Entropy of the four-colouring problem on a two-dimensional net with coordination 4

The infinite net has sites A and B in each cell (x,y). The bonds are A–B, A–B(0,−1), A–B(1,−1), A–B(1,1) and their translates, where a bare letter means cell 0. Each site has one of the colours a, b, c, d, and δᵢⱼ is 1 for equal colours and 0 otherwise. The Boltzmann weight has a factor (1 − δᵢⱼ) for each bond. Z sums these weights on a box of N sites with free boundaries. Bound p = lim (ln Z)/N, the entropy per site.

Bounds are rounded outwards (lower ones down, upper ones up). Gaps and percentages come from the printed numbers.

Give the states a, b, c, d independent probabilities (0, 0, 1/2, 1/2) on A; (1/2, 1/2, 0, 0) on B, which breaks no exclusion. No state has an entropy above p, so p ≥ 0.6931.

Order the sites by y, then x, then letter, and write the weight as a product of one factor W per site, which depends on that site and on a few earlier ones, its shield. Summing over the last site turns its W into a number R(shield), and so on backwards, so each site multiplies Z by between min R and max R. Moving a positive factor from some sites in one W to their translates in another leaves p unchanged, and can make R more even. Each site is numbered 0, and its shield 1, 2, … is the first k of its list.
A: B(1,−1), B(0,−1), A(−1,−1), B(−1,0), A(−1,0), A(0,−1), A(1,−1), A(−2,0)
B: A, A(−1,−1), B(−1,0), A(−1,0), A(−2,0), A(0,−1), B(2,−1), B(1,−1)
Shield states are listed up to permuting the colours. States that break an exclusion within the shield cannot occur, and are left out.

With nothing moved, only the sites that interact with site 0 matter.
A: W = (1 − δ₀₁)(1 − δ₀₂), so R(aa) = 3, R(ab) = 2.
B: W = (1 − δ₀₁)(1 − δ₀₂), so R(aa) = 3, R(ab) = 2.
Hence 2 × 2 ≤ e^(2p) ≤ 3 × 3, and 0.693 ≤ p ≤ 1.099.

At k = 3, move factors from 1,2 of A to 0,3 of B and 1,2 of B to 0,3 of A.
A: W = (1 − δ₀₁)(1 − δ₀₂) · (5/7)^(−δ₀₃ + δ₁₂), so R(aaa) = 3×5/7 = 15/7, R(aab) = 1 + 2×5/7 = 17/7, R(aba) = R(abb) = 2, R(abc) = 7/5 + 1 = 12/5.
B: W = (1 − δ₀₁)(1 − δ₀₂) · (7/5)^(δ₀₃ − δ₁₂), so R(aaa) = 3×5/7 = 15/7, R(aab) = 1 + 2×5/7 = 17/7, R(aba) = R(abb) = 2, R(abc) = 7/5 + 1 = 12/5.
Hence 2 × 2 ≤ e^(2p) ≤ 17/7 × 17/7, and 0.693 ≤ p ≤ 0.888.

Next, arbitrary moved factors are optimized for each side separately, the lower one by a local search. The upper bound is then the Markov entropy decomposition, which replaces the entropy per site by that of a site given its shield. Gaps are relative to Δ ≈ 0.823, the midpoint of the best bounds.
k | shield states | p ≥ | p ≤ | gap/Δ | time
2 | 4 | 0.693 | 1.099 | 49% | 0.1 s
3 | 10 | 0.772 | 0.882 | 13% | 0.2 s
4 | 25 | 0.773 | 0.882 | 13% | 0.2 s
5 | 62 | 0.778 | 0.882 | 13% | 0.3 s
6 | 210 | 0.789 | 0.862 | 8.9% | 0.8 s
7 | 746 | 0.789 | 0.860 | 8.6% | 3 s
8 | 2,420 | 0.798 | 0.847 | 6.0% | 2 s

Adding A(−1,−1) for A and B(−1,0) for B at k = 3 divides the gap by 3.7, while adding B(−1,0) for A and A(−1,0) for B at k = 4 removes 0.91% of it. The table's lower bounds first beat the product state's at k = 3. The Bethe approximation, 0.8109, is not excluded by the bounds. At k = 6, the upper bound is 1.099 with nothing moved, no better with one-site factors, 0.871 with pairs, 0.864 with triples and 0.862 with four-site factors, as with all factors.